A sum of squares for free fermions on two tetrahedra that share an edge

The c are fermion operators, and n = c†c. There are N particles. Enclose the lowest eigenvalue E₀ of
  (a) H = −(c†₁c₂ + c†₁c₃ + c†₁c₄ + c†₂c₃ + c†₂c₄ + c†₃c₄ + c†₃c₅ + c†₃c₆ + c†₄c₅ + c†₄c₆ + c†₅c₆ + h.c.); N = 2
  (b) H = n₃ + n₄ − (c†₁c₂ + 3c†₁c₃ + c†₁c₄ + c†₂c₃ + c†₂c₄ + 3c†₃c₄ + c†₃c₅ + 3c†₃c₆ + c†₄c₅ + c†₄c₆ + c†₅c₆ + h.c.); N = 4

Bounds are rounded outwards (lower ones down, upper ones up). Unless stated otherwise, percentages come from the rounded numbers as printed.

(a) The aim is to write the energy as a constant plus squares A†A, whose means cannot be negative. H is unchanged by complex conjugation and the site permutations (1 5 2 6), (1 2) and (3 4). Average the ground state over the group that these generate, and write ≃ between operators that then have equal means. Then H ≃ −4c†₁c₂ − 16c†₁c₃ − 2c†₃c₄. Take
  A₁ = 3c₂ − 4c₃ − c₅ + 4c₆
    A₁†A₁ = 9n₂ + 16n₃ + n₅ + 16n₆ − (12c†₂c₃ + 3c†₂c₅ − 12c†₂c₆ − 4c†₃c₅ + 16c†₃c₆ + 4c†₅c₆ + h.c.) ≃ 26n₁ + 16n₃ − 8c†₁c₂ − 48c†₁c₃ + 18c†₁c₅
  A₂ = 5c†₁ + 5c†₂ + 4c†₃ + 4c†₄ + c†₅ + c†₆
    A₂†A₂ = 84 − 25n₁ − 25n₂ − 16n₃ − 16n₄ − n₅ − n₆ − (25c†₁c₂ + 20c†₁c₃ + 20c†₁c₄ + 5c†₁c₅ + 5c†₁c₆ + 20c†₂c₃ + 20c†₂c₄ + 5c†₂c₅ + 5c†₂c₆ + 16c†₃c₄ + 4c†₃c₅ + 4c†₃c₆ + 4c†₄c₅ + 4c†₄c₆ + c†₅c₆ + h.c.) ≃ 84 − 52n₁ − 32n₃ − 52c†₁c₂ − 192c†₁c₃ − 40c†₁c₅ − 32c†₃c₄
Let W = 2A₁†A₁ + A₂†A₂, and compare it with the energy term by term:
operator | coefficient in W | in 18H
c†₁c₂ | 2·(−8) − 52 = −68 | −72
c†₁c₃ | 2·(−48) − 192 = −288 | −288
c†₃c₄ | −32 | −36
n₁ | 2·26 − 52 = 0 | 0
c†₁c₅ | 2·18 − 40 = −4 | 0
n₃ | 2·16 − 32 = 0 | 0
1 | 84 | 0
So 18H ≃ W − 84 − 4c†₁c₂ + 4c†₁c₅ − 4c†₃c₄. As ⟨W⟩ ≥ 0 and products of n's have means in [0, 1] and the other terms in [−½, ½], E₀ ≥ (−84 − 2 − 2 − 2)/18 = −5.

For an upper bound, take the state (unnormalized; a ket lists its sites' occupations, and its own creation operators stand in the order of those sites):
  2|101000⟩ + 2|100100⟩ + 3|100010⟩ + 3|100001⟩ + 2|011000⟩ + 2|010100⟩ + 3|010010⟩ + 3|010001⟩ + 2|001010⟩ + 2|001001⟩ + 2|000110⟩ + 2|000101⟩ on sites 1, 2, 3, 4, 5 and 6, with ⟨c†₁c₂⟩ = ⟨c†₅c₆⟩ = 13/34, ⟨c†₁c₃⟩ = ⟨c†₁c₄⟩ = ⟨c†₂c₃⟩ = ⟨c†₂c₄⟩ = ⟨c†₃c₅⟩ = ⟨c†₃c₆⟩ = ⟨c†₄c₅⟩ = ⟨c†₄c₆⟩ = 3/17, ⟨c†₃c₄⟩ = 4/17
This gives −4·(13/34) − 16·(3/17) − 2·(4/17) = −82/17 from the hopping. So ⟨H⟩ = −82/17 ≤ −4.8235.

Hence −5 ≤ E₀ ≤ −4.8235, a gap of 3.7% of the energy that the trial state gains by hopping (4.824). Numerically (uncertified) E₀ ≈ −4.8284, so the lower bound has 97% of the slack. Of the unrounded lower bound's slack in the ground state, in shares rounded to add up, the squares in turn hold 1%, 2%, and the leftover terms 97%.

(b) H is unchanged by complex conjugation and the site permutation (1 6)(2 5). Average the ground state over the group that these generate, and write ≃ between operators that then have equal means. Then H ≃ n₃ + n₄ − 4c†₁c₂ − 12c†₁c₃ − 4c†₁c₄ − 4c†₂c₃ − 4c†₂c₄ − 6c†₃c₄. Take
  A₁ = c₁ − 2c₃ + c₄ + c₆
    A₁†A₁ = n₁ + 4n₃ + n₄ + n₆ − (2c†₁c₃ − c†₁c₄ − c†₁c₆ + 2c†₃c₄ + 2c†₃c₆ − c†₄c₆ + h.c.) ≃ 2n₁ + 4n₃ + n₄ − 8c†₁c₃ + 4c†₁c₄ + 2c†₁c₆ − 4c†₃c₄
  A₂ = 10c†₁ + 7c†₃ + 4c†₄ + c†₆
    A₂†A₂ = 166 − 100n₁ − 49n₃ − 16n₄ − n₆ − (70c†₁c₃ + 40c†₁c₄ + 10c†₁c₆ + 28c†₃c₄ + 7c†₃c₆ + 4c†₄c₆ + h.c.) ≃ 166 − 101n₁ − 49n₃ − 16n₄ − 154c†₁c₃ − 88c†₁c₄ − 20c†₁c₆ − 56c†₃c₄
  A₃ = 4c†₁ + 9c†₂ + 4c†₃ + 4c†₄
    A₃†A₃ = 129 − 16n₁ − 81n₂ − 16n₃ − 16n₄ − (36c†₁c₂ + 16c†₁c₃ + 16c†₁c₄ + 36c†₂c₃ + 36c†₂c₄ + 16c†₃c₄ + h.c.) ≃ 129 − 16n₁ − 81n₂ − 16n₃ − 16n₄ − 72c†₁c₂ − 32c†₁c₃ − 32c†₁c₄ − 72c†₂c₃ − 72c†₂c₄ − 32c†₃c₄
  (Σn − 4) ≃ −4 + 2n₁ + 2n₂ + n₃ + n₄, whose mean is 0
Let W = 38A₁†A₁ + 4A₂†A₂ + 5A₃†A₃ + 204(Σn − 4):
operator | in W | in 90H
c†₁c₂ | 5·(−72) = −360 | −360
c†₁c₃ | 38·(−8) + 4·(−154) + 5·(−32) = −1080 | −1080
c†₁c₄ | 38·4 + 4·(−88) + 5·(−32) = −360 | −360
c†₂c₃ | 5·(−72) = −360 | −360
c†₂c₄ | 5·(−72) = −360 | −360
c†₃c₄ | 38·(−4) + 4·(−56) + 5·(−32) = −536 | −540
n₃ | 38·4 + 4·(−49) + 5·(−16) + 204 = 80 | 90
n₄ | 38 + 4·(−16) + 5·(−16) + 204 = 98 | 90
n₁ | 38·2 + 4·(−101) + 5·(−16) + 204·2 = 0 | 0
c†₁c₆ | 38·2 + 4·(−20) = −4 | 0
n₂ | 5·(−81) + 204·2 = 3 | 0
1 | 4·166 + 5·129 + 204·(−4) = 493 | 0
So 90H ≃ W − 493 − 3n₂ + 10n₃ − 8n₄ + 4c†₁c₆ − 4c†₃c₄. Thus E₀ ≥ (−493 − 3 − 8 − 2 − 2)/90 = −254/45 ≥ −5.6445.

For an upper bound, fill the orthogonal orbitals (0, 1, 0, 0, −1, 0), (−1, 0, 0, 0, 0, 1), (1, 2, 2, 2, 2, 1) and (1, −1, 1, 0, −1, 1). Then γᵢⱼ = ⟨c†ᵢcⱼ⟩ is the sum of vᵢvⱼ/|v|² over the orbitals v, so γ₁₁ = γ₆₆ = 34/45, γ₂₂ = γ₅₅ = 83/90, γ₃₃ = 19/45, γ₄₄ = γ₂₄ = γ₃₄ = γ₄₅ = 2/9, γ₁₂ = γ₅₆ = −4/45, γ₁₃ = γ₃₆ = 14/45, γ₁₄ = γ₄₆ = 1/9, γ₂₃ = γ₃₅ = 1/45. This gives −4·(−4/45) − 12·(14/45) − 4·(1/9) − 4·(1/45) − 10·(2/9) = −92/15 from the hopping and 19/45 + 2/9 = 29/45 from the site terms. So ⟨H⟩ = −247/45 ≤ −5.4888.

Hence −5.6445 ≤ E₀ ≤ −5.4888, a gap of 2.5% of the energy that the trial state gains by hopping (6.133). Numerically E₀ ≈ −5.5018, so the lower bound has 92% of the slack. The squares hold 1%, under 1%, under 1%, and the leftover terms 98%.